Anisotropic chiral Rabi model with a Kerr term: lowest level of a sector

A doublet (σz = ±1, σ₊ = σ₋† = |↑⟩⟨↓|) couples to untruncated oscillators a and b. In units of a's quantum,
H = a†a + b†b + 0.5σz + 0.1a†²a² + 0.4(aσ₊ + a†σ₋) + 1.5(b†σ₊ + bσ₋).
Enclose the lowest energy E among the states that H connects to |0,0,↓⟩ (no quanta in a, none in b).

Bounds are rounded outwards (lower ones down, upper ones up). Gaps, misses and percentage errors come from the printed numbers.

aσ₊ annihilates |0,0,↓⟩, and b†σ₊ and a†σ₋ alternately generate |0,0,↓⟩, |0,1,↑⟩, |1,1,↓⟩, |1,2,↑⟩, |2,2,↓⟩, …. In this chain d(n) = ⟨n|H|n⟩ and β(n) = ⟨n−1|H|n⟩², counting sites from 0.
|j,j,↓⟩: d(2j) = j + j − 0.5 + 0.1j(j−1) = 0.1j² + 1.9j − 0.5, β(2j) = 0.16j.
|j,j+1,↑⟩: d(2j+1) = j + (j+1) + 0.5 + 0.1j(j−1) = 0.1j² + 1.9j + 1.5, β(2j+1) = 2.25(j+1).
Thus d = −0.5, 1.5, 1.5, 3.5, 3.7, 5.7, 6.1, 8.1, … and β = 0, 2.25, 0.16, 4.5, 0.32, 6.75, 0.48, 9, ….

For any weight q > 0, a link can lower the energy by at most qψ(n)² + (β/q)ψ(n−1)², by a completed square. So H ≥ diag R, with R(n) = d(n) − q(n) − β(n+1)/q(n+1) and q(0) = 0. The weights q(2j) = 2j and q(2j+1) = 2(j+1) give
R(2j) = 0.1j² + 1.9j − 0.5 − 2j − 1.125 = 0.1j² − 0.1j − 1.625,
R(2j+1) = 0.1j² + 1.9j + 1.5 − 2(j+1) − 0.08 = 0.1j² − 0.1j − 0.58.
So R = −1.625, −0.58, −1.625, −0.58, −1.425, … and E ≥ R(0) = −1.625.

Now keep sites 0 to 3 exact. For the tail, q(2j) = 1.6j and q(2j+1) = 2(j+1) give
R(2j) = 0.1j² + 1.9j − 0.5 − 1.6j − 1.125 = 0.1j² + 0.3j − 1.625,
R(2j+1) = 0.1j² + 1.9j + 1.5 − 2(j+1) − 0.1 = 0.1j² − 0.1j − 0.6.
Beyond site 3, R(n) ≥ R(4) = −0.625 ≥ x = −1.324, so there the pivots of H − x, eliminated inwards by p(n) = d(n) − x − β(n+1)/p(n+1), are at least q(n). From q(4) = 3.2, rounding down:
p(3): 4.824 − 0.32/3.2 → 4.724
p(2): 2.824 − 4.5/4.724 → 1.871
p(1): 2.824 − 0.16/1.871 → 2.738
p(0): 0.824 − 2.25/2.738 → 0.002
All are positive, so E ≥ −1.324. The state ψ = (20, −11, 2, −1) has Σψ² = 526 and Σdψ² = −200 + 181.5 + 6 + 3.5 = −9, and the links subtract 2(220√2.25 + 22√0.16 + 2√4.5) ≥ 686.08, so ⟨H⟩ ≤ (−9 − 686.08)/526 ≤ −1.321.

The coupling lowers the level by S = d(0) − E ≈ 0.822. Each row is a separate certificate, whose pivots keep more digits than the worked ones.
last site kept | lower (pivots) | upper (chain cut there) | gap/S | time
1 | −1.326 | −1.302 | 0.029 | 4 ms
2 | −1.3242 | −1.3155 | 0.011 | 3 ms
3 | −1.32219 | −1.32198 | 2.6e-4 | 3 ms
4 | −1.322153 | −1.322114 | 4.7e-5 | 4 ms
5 | −1.32214615 | −1.32214558 | 6.9e-7 | 5 ms
6 | −1.322146014 | −1.322145948 | 8.0e-8 | 4 ms

The bound −1.625 misses by 37% of S, of which 79% is ⟨R⟩ − R(0) and 21% the dropped squares. Uncertified, ⟨a†a⟩ ≈ 0.0126, ⟨b†b⟩ ≈ 0.243 and ⟨σz⟩ ≈ −0.540.

Second-order perturbation theory about site 0 gives −0.5 − 2.25/2 ≈ −1.625, which is too low by 37% of S. Fourth order adds (2.25/2²)(2.25/2 − 0.16/2) ≈ 0.588, and the sum, −1.037, is too high by 35% of S.

With the couplings scaled by λ, new round weights, and the miss and S taken from each row's upper bound:
λ | bound from the least R | E | its miss/S
0.25 | −0.5938 | [−0.5682, −0.5681] | 38%
0.5 | −0.875 | [−0.753, −0.752] | 49%
1.5 | −2.525 | [−2.030, −2.029] | 32%
2 | −4.10 | [−2.84, −2.83] | 55%
3 | −7.25 | [−4.93, −4.92] | 53%